The saturation field of the Kondo lattice model on the honeycomb lattice

Spin-½ electrons move on an infinite two-dimensional lattice with sites A and B in each cell. Each site i also has a localized spin ½, labelled i′. Each cell's bonds, with the far end's cell offset in brackets, are A–B, B–A(1,0), B–A(0,1). Each site has three bonds.

  H = −Σ_bonds t T_ij + Σ_sites J_K S_i·S_i′,

with T_ij = Σ_σ (c†_iσ c_jσ + h.c.) and S_i the spin at i. Here t = 1 and J_K = −4. There is n = 1 electron per site. A field adds −ω times the total Sᶻ. What is the least ω = ω_c at which the state with all spins up is a ground state?

Bounds are rounded outwards (lower ones down, upper ones up), and Lanczos's values of Δ up; a tiny safety margin can shift even round values. Percentages come from the printed bounds.

A lower bound on ω_c. The polarized state cannot hop, and is an eigenstate of H with energy −1 per site. If one flipped spin changes H by Δ, a dilute gas of them wins for ω < −Δ. Apply 3 S⁻_A + S⁻_A′ − 3 S⁻_B − S⁻_B′, summed over the cells R with phase exp(ik·R) at k = (0, 0). Lanczos's recursion from this state has the diagonal elements 0.8, 2582/835, ≈1.0897, ≈2.7209, ≈1.5338 and squared couplings 13.36, ≈7.7848, ≈10.575, ≈8.5300. Numbers marked ≈ are rounded from exact fractions, which the later steps use. Two vectors give Δ = 325/167 − √(915849/697225 + 13.36) ≤ −1.8845, and further ones −2.7302, −3.2462 and −3.4929.
A larger basis has every configuration, up to translation, that H reaches in a few steps from a flip within one site. With 130 of them, the lowest Δ is about −3.749 at k = (0, 0), −3.371 at (0, π/2), −2.392 at (0, π), −3.248 at (π/3, −π/3), −1.957 at (2π/3, −2π/3), −3.088 at (2π/3, 2π/3) and −2.661 at (π, π/2). At k = (0, 0) the proved bounds are:
steps | configurations | ω_c is at least
1 | 10 | 2.0000
2 | 22 | 2.7521
3 | 40 | 3.2915
4 | 64 | 3.5128
6 | 130 | 3.7486
9 | 274 | 3.8795
12 | 472 | 3.9275
The flip can also fall apart. A hole at k = (0, 0) changes H by at most −2.0000, and a distant down electron at k = (0, 0) by at most −2.0000, so ω_c ≥ 4, which is better.

An upper bound. Spread the terms of one cell of H − ωSᶻ over equivalent places in a cluster operator h. The whole is then a positive sum of symmetric copies of h, so if all spins up is lowest in each, it is an exact ground state. The table has the least ω for which this was proved, with each type of term's total shared equally and with the shares optimized. All sites are equivalent. Sites are named by position, so B10 is site B of cell (1,0).
row | sites | bonds | equal weights | optimized | excess over 4 | seconds
(a) | A00 B00 | 1 | 4.325 | 4.325 | 8.1% | <0.1
(b) | A00 B00 A01 | 2 | 4.601 | 4.225 | 5.6% | 0.1
(c) | A00 B00 A01 A10 | 3 | 5.124 | 4.173 | 4.3% | 0.6

Row (a), with sites numbered from 1 as listed, has bonds 12. At ω = 4.33, take
  h = −3 T_12 − 8(S_1·S_1′ + S_2·S_2′)/2 − 8.66(Sᶻ_1 + Sᶻ_2)/2 − 8.66(Sᶻ_1′ + Sᶻ_2′)/2.
All spins up has −10.66. With Sᶻ lower by ½, 1, 3/2, … the lowest levels exceed that by about 0.17, 0.005, 4.50, 4.07, 8.83, 8.67, 13.16, 17.32. So ω_c ≤ 4.33. The table's 4.325 has a separate certificate, not shown, with less rounded coefficients.

Row (b) has bonds 12 23. At ω = 4.23, take
  h = −3(T_12 + T_23)/2 − 2.696(S_1·S_1′ + S_3·S_3′)/2 − 5.304 S_2·S_2′ − 4.67(Sᶻ_1 + Sᶻ_3)/2 − 3.79 Sᶻ_2 − 2.861(Sᶻ_1′ + Sᶻ_3′)/2 − 5.599 Sᶻ_2′.
All spins up has −10.46. The levels exceed that by about 0.07, 0.004, 1.30, 1.49, 2.70, 3.07, 4.15, 4.99, 9.07, 10.62, 14.09, 16.92. So ω_c ≤ 4.23. The table's 4.225 has a separate certificate.

Row (c) has bonds 12 23 24. At ω = 4.18, take
  h = −3(T_12 + T_23 + T_24)/3 − 3.001(S_1·S_1′ + S_3·S_3′ + S_4·S_4′)/3 − 4.999 S_2·S_2′ − 4.517(Sᶻ_1 + Sᶻ_3 + Sᶻ_4)/3 − 3.843 Sᶻ_2 − 3.149(Sᶻ_1′ + Sᶻ_3′ + Sᶻ_4′)/3 − 5.211 Sᶻ_2′.
All spins up has −10.36. The levels exceed that by about 0.04, 0.004, 0.90, 1.10, 1.91, 2.24, 3.00, 3.40, 4.14, 4.66, 5.42, 5.93, 9.65, 11.18, 14.40, 16.72. So ω_c ≤ 4.18. The table's 4.173 has a separate certificate.

Row (c) is best, and equal weights reach only 4.325. Result: 4 ≤ ω_c ≤ 4.173. So no larger complex can lie more than 0.173 per flip below the best of the trial states. The upper bound comes from the separate certificate for row (c).